Error bounds on the dipole moment μ_z of SbP

SbP has a bond of 2.20 Å, with z pointing from Sb to P. Ĥ is the Coulomb Hamiltonian of 10 electrons (28 more are frozen) in 8 orbitals: 7σ² 8σ² 9σ² 4π⁴ of Hartree–Fock (RHF) in def2-TZVP (whose core potential replaces a further 28 electrons, not counted in the labels), and the span of their 3 most occupied MP2 natural virtuals. Its rounded integrals define a finite-basis problem, not the continuum one. Energies are in mEh, with totals counted from E(RHF) = −579.994 Eh. The Fock levels are 7σ −818, 8σ −580, 9σ −365, 4π −327, 5π 46 and 10σ 285. Percentages are uncertified weights of vectors in excitations i → a of the RHF determinant (only the largest are listed).

ψ is the lowest of 328 ¹A₁ states (in C₂v), and A is the dipole moment μ_z, Σqz over all charges q, about the centre of nuclear charge (in D). Operators are projected on these states. Enclose ⟨A⟩ in ψ from the means E, a and standard deviations σ, Δ of Ĥ, A in trial states φ: configuration interaction truncated by excitation rank. A sharp floor under the second level may be used. Bounds are rounded outwards. Widths are taken from the printed bounds; other table entries, intermediate steps and diagnostics use unrounded values.

As an exception, ratios quoted in the text come from the printed numbers. Bounds on sin θ are rounded up, and the worst-case cos θ down.

The one-electron matrix of A has the rounded eigenvalues −11.26, −7.76 (×2), −5.62, −0.2, 1.98 (×2), 6.31, and the frozen electrons add 28.72. Filling the unrounded ones from either end with 5 pairs gives A₋ = −36.5 ≤ A ≤ A₊ = 37.7. Shell by shell, RHF gives 28.720 (frozen electrons) − 2×4.076 (7σ) − 2×1.951 (8σ) − 2×2.630 (9σ) − 4×3.279 (4π) ≈ −1.71. The determinant's Δ² = 4×4.86² (4π → 5π) + 2×4.93² (9σ → 10σ) + … ≈ 12.0², and its σ² = 285² is 39% 4π² → 5π², 30% 9σ 4π → 5π 10σ and 8.1% 7σ 4π → 5π 10σ. The second ¹A₁ level (94% 4π → 5π), rounded down, is β = 73. A verified Cholesky factorization of Ĥ − β plus a rank-one term proves that only ψ lies below it (this step needs the whole matrix, and is not timed below).

Write ψ = φ cos θ + χ sin θ, with χ ⊥ φ. Any admixture of levels above β adds to the spread of φ's energy, so (Temple, Eckart) tan θ ≤ σ/(β − E), which for CISD is 113.7/(73 + 81.1): at worst, sin θ = 0.5938 and cos θ = 0.8046. If B ⪰ 0 has mean b in φ, Cauchy–Schwarz gives ⟨B⟩ ≥ ⟨ψ|B|φ⟩²/b ≥ (b cos θ − Δ sin θ)²/b for a positive bracket (Weinhold). Here a = −1.51 and Δ = 9.143. For B = A + 36.5 the bracket is 34.99×0.8046 − 9.143×0.5938 = 22.72, so ⟨A⟩ ≥ −36.5 + 22.72²/34.99 ≈ −21.8. For B = 37.7 − A the bracket is 39.21×0.8046 − 9.143×0.5938 = 26.12, so ⟨A⟩ ≤ 37.7 − 26.12²/39.21 ≈ 20.3.

The same steps for each trial state, with the milliseconds taken to find it, give:
φ | dimension | ms | E | σ | a | Δ | sin θ ≤ | lower | upper
RHF | 1 | <0.1 | 0.0 | 285 | −1.71 | 12.0 | 0.969 | A₋ | A₊
CISD | 44 | 0.3 | −81.1 | 114 | −1.51 | 9.14 | 0.594 | −21.8 | 20.3
CISDT | 127 | 0.6 | −82.4 | 104 | −1.56 | 9.07 | 0.557 | −20.1 | 18.4
CISDTQ | 251 | 2 | −90.2 | 25.0 | −1.48 | 8.44 | 0.152 | −4.8 | 1.9
CISDTQ5 | 309 | 3 | −90.4 | 18.5 | −1.50 | 8.43 | 0.113 | −3.8 | 0.9

Every interval contains the RHF value, −1.71, so the direction of the correlation shift is not decided. The sign of ⟨A⟩ is left open. The width at CISDTQ5 is 22 times 0.218, the distance from RHF's −1.709 to the uncertified true −1.491.

Diagonalization (uncertified) gives E₀ = −90.57 and ⟨A⟩ = −1.491, and locates the slack. For some of the trial states, the table compares the bound on sin θ that an exact E₀ would allow with the true value, and then shows what the error χ is made of and how much it changes ⟨A⟩:
φ | E − E₀ | Eckart's √((E − E₀)/(β − E₀)) | true sin θ | χ | unsigned cosine of χ and (A − a)φ | linear term, sin 2θ ⟨χ, Aφ⟩ | ⟨A⟩ − a
CISD | 9.4 | 0.25 | 0.094 | 75% quadruples | 0.0020 | −0.0034 | 0.018
CISDT | 8.2 | 0.23 | 0.089 | 84% quadruples | 0.031 | 0.049 | 0.064
CISDTQ | 0.33 | 0.046 | 0.014 | 62% 6-fold excitations | 0.033 | −0.0078 | −0.0067
CISDTQ5 | 0.20 | 0.036 | 0.011 | 95% 6-fold excitations | 0.019 | 0.0036 | 0.0040

At CISDT, the bound on sin θ is 6.3 times the truth: it allows for an error only 164 above E₀, while the root-mean-square excitation is 1170. For CISDT, (A − a)φ is 76% singles and χ mainly quadruples, and taking the two as parallel overstates the linear term 32-fold.

With CISDTQ5's sin θ ≤ 0.113, other observables are bounded too:
observable | range | RHF | a | Δ | lower | upper
spatial extent, Σr² over the 10 active electrons, about the centre of nuclear charge (in a₀²) | [87.4, 149.5] | 123.5 | 123.2 | 7.76 | 121.0 | 125.3
number of promoted electrons, the total occupation of the orbitals that RHF leaves empty | [0, 6] | 0 | 0.25 | 0.696 | 0.11 | 0.48

Varying Sb–P, with new orbitals, CISDTQ5 gives:
Sb–P | β − E | σ | sin θ ≤ | range | a | Δ | lower | upper
1.90 Å | 223 | 10.4 | 0.0465 | [−32.3, 34.3] | −1.3 | 7.92 | −2.1 | −0.4
2.20 Å | 163 | 18.5 | 0.113 | [−36.5, 37.7] | −1.5 | 8.43 | −3.8 | 0.9
2.60 Å | 115 | 35.0 | 0.292 | [−42.6, 42.8] | −1.6 | 8.98 | −9.9 | 7.1
3.00 Å | 90 | 53.1 | 0.509 | [−48.9, 48.4] | −1.4 | 9.20 | −21.3 | 19.2
3.50 Å | 87 | 65.1 | 0.601 | [−57, 56] | −1 | 8.53 | −29 | 28